The one-dimensional exponential model of Be²⁺

Two electrons on a continuous line repel by w(r) = exp(−r/3), in atomic units. A nucleus of charge 4 attracts each with v(x) = −4 exp(−|x|/3). E is the lowest singlet, and E′ the second singlet.

Bounds, including those on v, orbital energies and Onsager's cost, are rounded outwards (lower ones down, upper ones up). Gaps and the percentage recovered come from the printed numbers.

Cutting the line at ±8 with Neumann conditions can only lower E, and v ≥ −0.278 outside. With one or two electrons out there, their repulsion dropped and the rest bounded as below, the energy is at least −3.106 − 0.278 = −3.384 or −2 × 0.278 = −0.556. So a lower bound for |x| < 8 holds on the whole line, up to −3.384.

At the nucleus, v(0) = −4. Inside the cuts, orbitals 1 to 3 have energies of at least −3.106, −2.083, −1.518. Dropping w gives E ≥ −2 × 3.106 = −6.212.

Onsager: w is positive definite, so the two electrons with countercharge 1.6 at 0 have energy ≥ 0, self-terms included. In place of their repulsion, v becomes −2.4 exp(−|x|/3), at a cost of ½(2 + 1.6²)w(0) ≤ 2.280. The new levels inside the cuts give E ≥ −2 × 1.775 − 2.280 = −5.830, recovering 49% of w's effect (about 0.779).

A preliminary trial state gives E ≤ −5.43. Bazley's inequality w ≥ P[P(w + c)⁻¹P]⁻¹P − c holds for any projection P and shift c > 0. If P keeps the orbital products with energy under the cutoff −5.43 + c, all others stay at or above −5.43, and a finite matrix gives the bound. For the orbitals (1,1) alone, ⟨w⟩ ≈ 0.788 would become 1/0.6788 − 0.7 ≈ 0.773 at c = 0.7. The cutoff −4.73 keeps (1,1) and (1,2), where 1/(w + 0.7) ≈ [[0.679, 0], [0, 0.711]]. From unrounded entries and orbital energies, H becomes [[−5.4372, 0], [0, −4.4826]], which gives −5.438. The best trial state's main configurations in the first eight orbitals have these uncertified weights.
orbitals | energy | in that matrix's lowest state | in the best trial state
(1,1) | −2 × 3.106 = −6.212 | 1.0000 | 0.9938
(1,3) | −3.106 − 1.518 = −4.624 | left out | 0.0039
(2,2) | −2 × 2.083 = −4.166 | left out | 0.0018
all others | – | under 0.0005 | 0.0005

Rayleigh–Ritz with walls at ±8 gives upper bounds, and gaps are relative to w's effect, 0.779.
c | cutoff | Neumann states | lower | upper | gap | time
0.7 | −4.73 | 2 | −5.438 | −5.422 | 2.1% | 30 ms
1.5 | −3.93 | 5 | −5.4339 | −5.4311 | 0.36% | 30 ms
3 | −2.43 | 19 | −5.43302 | −5.43229 | 0.094% | 40 ms
5 | −0.43 | 56 | −5.43283 | −5.43260 | 0.030% | 40 ms
10 | 4.57 | 167 | −5.432756 | −5.432707 | 0.0063% | 70 ms
30 | 24.57 | 590 | −5.4327387 | −5.4327338 | 0.00063% | 0.42 s
At the fixed cutoff 4.57, c = 0.5 gives −5.433110, c = 5 gives −5.432796, c = 10 gives −5.432756 and c = 11 gives only the omitted states' 4.57 − 11 = −6.43. Altogether −5.4327387 ≤ E ≤ −5.4327338.

The same method encloses the other state.
state | bound without w (inside the cuts) | main orbitals and weight | lower | upper | minus E
second singlet | −5.189 | (1,2), 97% | −4.4864234 | −4.4864197 | [0.9463104, 0.9463190]

Heavier nuclei give:
nuclear charge | E | E′ − E
5 | [−7.11537, −7.11535] | [1.13995, 1.13999]
6 | [−8.82089, −8.82087] | [1.31967, 1.31970]
8 | [−12.28037, −12.28036] | [1.65046, 1.65048]